Concavity between exact solutions for a cosh-type well on the line

(a) A particle on the line has H = −d²/dx² + V with V = cosh⁴x − (35/3) cosh²x (ħ²/2m = 1). E₀ is its lowest energy. Enclose E₀ using nearby potentials whose lowest states are known in closed form.
(b) As in (a), with V = 4 cosh⁴x − (76/3) cosh²x.
(c) As in (a), with V = 9 cosh⁴x − 41 cosh²x.

Bounds, including those on roots, are rounded outwards (lower ones down, upper ones up). Gaps and percentages come from the rounded numbers as printed.

(a) The ground state has no node, so work among even states. Put y = sech²x ∈ (0, 1], so that y′ = −2y tanh x, tanh²x = 1 − y and V = 1/y² − 35/(3y).

Let λ be the coefficient of 1/y in V, here −35/3. The lowest level E(λ) is a minimum of linear functions, so it is concave. With φ = e^(−(1/2)cosh²x) cosh x,
  Hφ = [(λ + 5)/y − 4]φ
  H((1/y)φ) = [(λ + 9)/y² − 16/y + 6]φ
  H((1/y²)φ) = [(λ + 13)/y³ − 36/y² + 20/y]φ
  H((1/y³)φ) = [(λ + 17)/y⁴ − 64/y³ + 42/y²]φ
At λ = −4N − 5, H keeps polynomials of degree N in 1/y, times φ. The N + 1 eigenfunctions so found have at most N nodes in x > 0, so they are the lowest.

N = 0, λ = −5: E = −4.

N = 1, λ = −9: the matrix [[−4, 6], [−4, −16]] has the characteristic polynomial E² + 20E + 88, with lowest root −10 − 2√3, between −13.4642 and −13.4641.

N = 2, λ = −13: the matrix [[−4, 6, 0], [−8, −16, 20], [0, −4, −36]] has the characteristic polynomial (E + 16)(E² + 40E + 272), with lowest root −20 − 8√2, between −31.3138 and −31.3137.

N = 3, λ = −17: the matrix [[−4, 6, 0, 0], [−12, −16, 20, 0], [0, −8, −36, 42], [0, 0, −4, −64]] has the characteristic polynomial E⁴ + 120E³ + 4768E² + 73920E + 377152, with lowest root between −57.2918 and −57.2917.

The chord from N = 1 to 2 lies under the curve, so E₀ ≥ (1/3)(−13.4642) + (2/3)(−31.3138) ≥ −25.364. The chord from N = 3 to 2, continued, lies over it: E₀ ≤ (4/3)(−31.3137) − (1/3)(−57.2918) ≤ −22.6543. The chord from N = 0 to 1, continued, lies over it: E₀ ≤ (5/3)(−13.4641) − (2/3)(−4) ≤ −19.7735.

So −25.3640 ≤ E₀ ≤ −22.6543, a gap of 28% of the zero-point energy (9.59). Numerically (uncertified) E₀ ≈ −24.44137. On the same scale the lower bound misses it by 9.6%, and the upper bounds −22.6543 and −19.7735 by 19% and 49%.

(b) Put y = sech²x ∈ (0, 1], so that y′ = −2y tanh x, tanh²x = 1 − y and V = 4/y² − 76/(3y).

Let λ be the coefficient of 1/y in V, here −76/3. With φ = e^(−cosh²x) cosh x,
  Hφ = [(λ + 12)/y − 7]φ
  H((1/y)φ) = [(λ + 20)/y² − 23/y + 6]φ
  H((1/y²)φ) = [(λ + 28)/y³ − 47/y² + 20/y]φ
  H((1/y³)φ) = [(λ + 36)/y⁴ − 79/y³ + 42/y²]φ
At λ = −8N − 12, H keeps polynomials of degree N in 1/y, times φ.

N = 0, λ = −12: E = −7.

N = 1, λ = −20: the matrix [[−7, 6], [−8, −23]] has the characteristic polynomial (E + 11)(E + 19), with lowest root −19.

N = 2, λ = −28: the matrix [[−7, 6, 0], [−16, −23, 20], [0, −8, −47]] has the characteristic polynomial E³ + 77E² + 1827E + 13199, with lowest root between −38.2804 and −38.2803.

N = 3, λ = −36: the matrix [[−7, 6, 0, 0], [−24, −23, 20, 0], [0, −16, −47, 42], [0, 0, −8, −79]] has the characteristic polynomial (E + 43)(E³ + 113E² + 3595E + 32835), with lowest root between −66.1687 and −66.1686.

The chord from N = 1 to 2 lies under the curve, so E₀ ≥ (1/3)(−19) + (2/3)(−38.2804) ≥ −31.8536. The chord from N = 3 to 2, continued, lies over it: E₀ ≤ (4/3)(−38.2803) − (1/3)(−66.1687) ≤ −28.9841. The chord from N = 0 to 1, continued, lies over it: E₀ ≤ (5/3)(−19) − (2/3)(−7) ≤ −27.

So −31.8536 ≤ E₀ ≤ −28.9841, a gap of 31% of the zero-point energy (9.27). Numerically (uncertified) E₀ ≈ −30.83735. On the same scale the lower bound misses it by 11%, and the upper bounds −28.9841 and −27.0000 by 20% and 41%.

(c) Put y = sech²x ∈ (0, 1], so that y′ = −2y tanh x, tanh²x = 1 − y and V = 9/y² − 41/y.

Let λ be the coefficient of 1/y in V, here −41. With φ = e^(−(3/2)cosh²x) cosh x,
  Hφ = [(λ + 21)/y − 10]φ
  H((1/y)φ) = [(λ + 33)/y² − 30/y + 6]φ
  H((1/y²)φ) = [(λ + 45)/y³ − 58/y² + 20/y]φ
  H((1/y³)φ) = [(λ + 57)/y⁴ − 94/y³ + 42/y²]φ
At λ = −12N − 21, H keeps polynomials of degree N in 1/y, times φ.

N = 0, λ = −21: E = −10.

N = 1, λ = −33: the matrix [[−10, 6], [−12, −30]] has the characteristic polynomial E² + 40E + 372, with lowest root −20 − 2√7, between −25.2916 and −25.2915.

N = 2, λ = −45: the matrix [[−10, 6, 0], [−24, −30, 20], [0, −12, −58]] has the characteristic polynomial (E + 18)(E + 34)(E + 46), with lowest root −46.

N = 3, λ = −57: the matrix [[−10, 6, 0, 0], [−36, −30, 20, 0], [0, −24, −58, 42], [0, 0, −12, −94]] has the characteristic polynomial E⁴ + 192E³ + 13032E² + 366592E + 3524496, with lowest root between −75.6383 and −75.6382.

The chord from N = 1 to 2 lies under the curve, so E₀ ≥ (1/3)(−25.2916) + (2/3)(−46) ≥ −39.0972. The chord from N = 3 to 2, continued, lies over it: E₀ ≤ (4/3)(−46) − (1/3)(−75.6383) ≤ −36.1205. The chord from N = 0 to 1, continued, lies over it: E₀ ≤ (5/3)(−25.2915) − (2/3)(−10) ≤ −35.4858.

A rough trial state does no better. Take ψ = (1 − 2y/3)φ with φ = sech⁴x, so that ψ′/φ = (4y − 4) tanh x. Averaging over the normalized φ², ⟨yⁿ⁺¹⟩/⟨yⁿ⟩ = 2(n + 4)/(2n + 9), so ⟨1/y²⟩ = 35/24, ⟨1/y⟩ = 7/6, ⟨y⟩ = 8/9, ⟨y²⟩ = 80/99 and ⟨y³⟩ = 320/429. Then
  norm = ⟨1 − 4y/3 + 4y²/9⟩ = 1 − 32/27 + 320/891 = 155/891
  kinetic = ⟨16 − 48y + 48y² − 16y³⟩ = 16 − 128/3 + 1280/33 − 5120/429 = 80/429
  potential = ⟨9/y² − 53/y + 176/3 − 164y/9⟩ = 105/8 − 371/6 + 176/3 − 1312/81 = −4043/648
and E₀ ≤ (80/429 − 4043/648)/(155/891) < −34.7933.

So −39.0972 ≤ E₀ ≤ −36.1205, a gap of 35% of the zero-point energy (8.57). Numerically (uncertified) E₀ ≈ −38.12217. On the same scale the lower bound misses it by 11%, and the upper bounds −36.1205, −35.4858 and −34.7933 by 23%, 31% and 39%.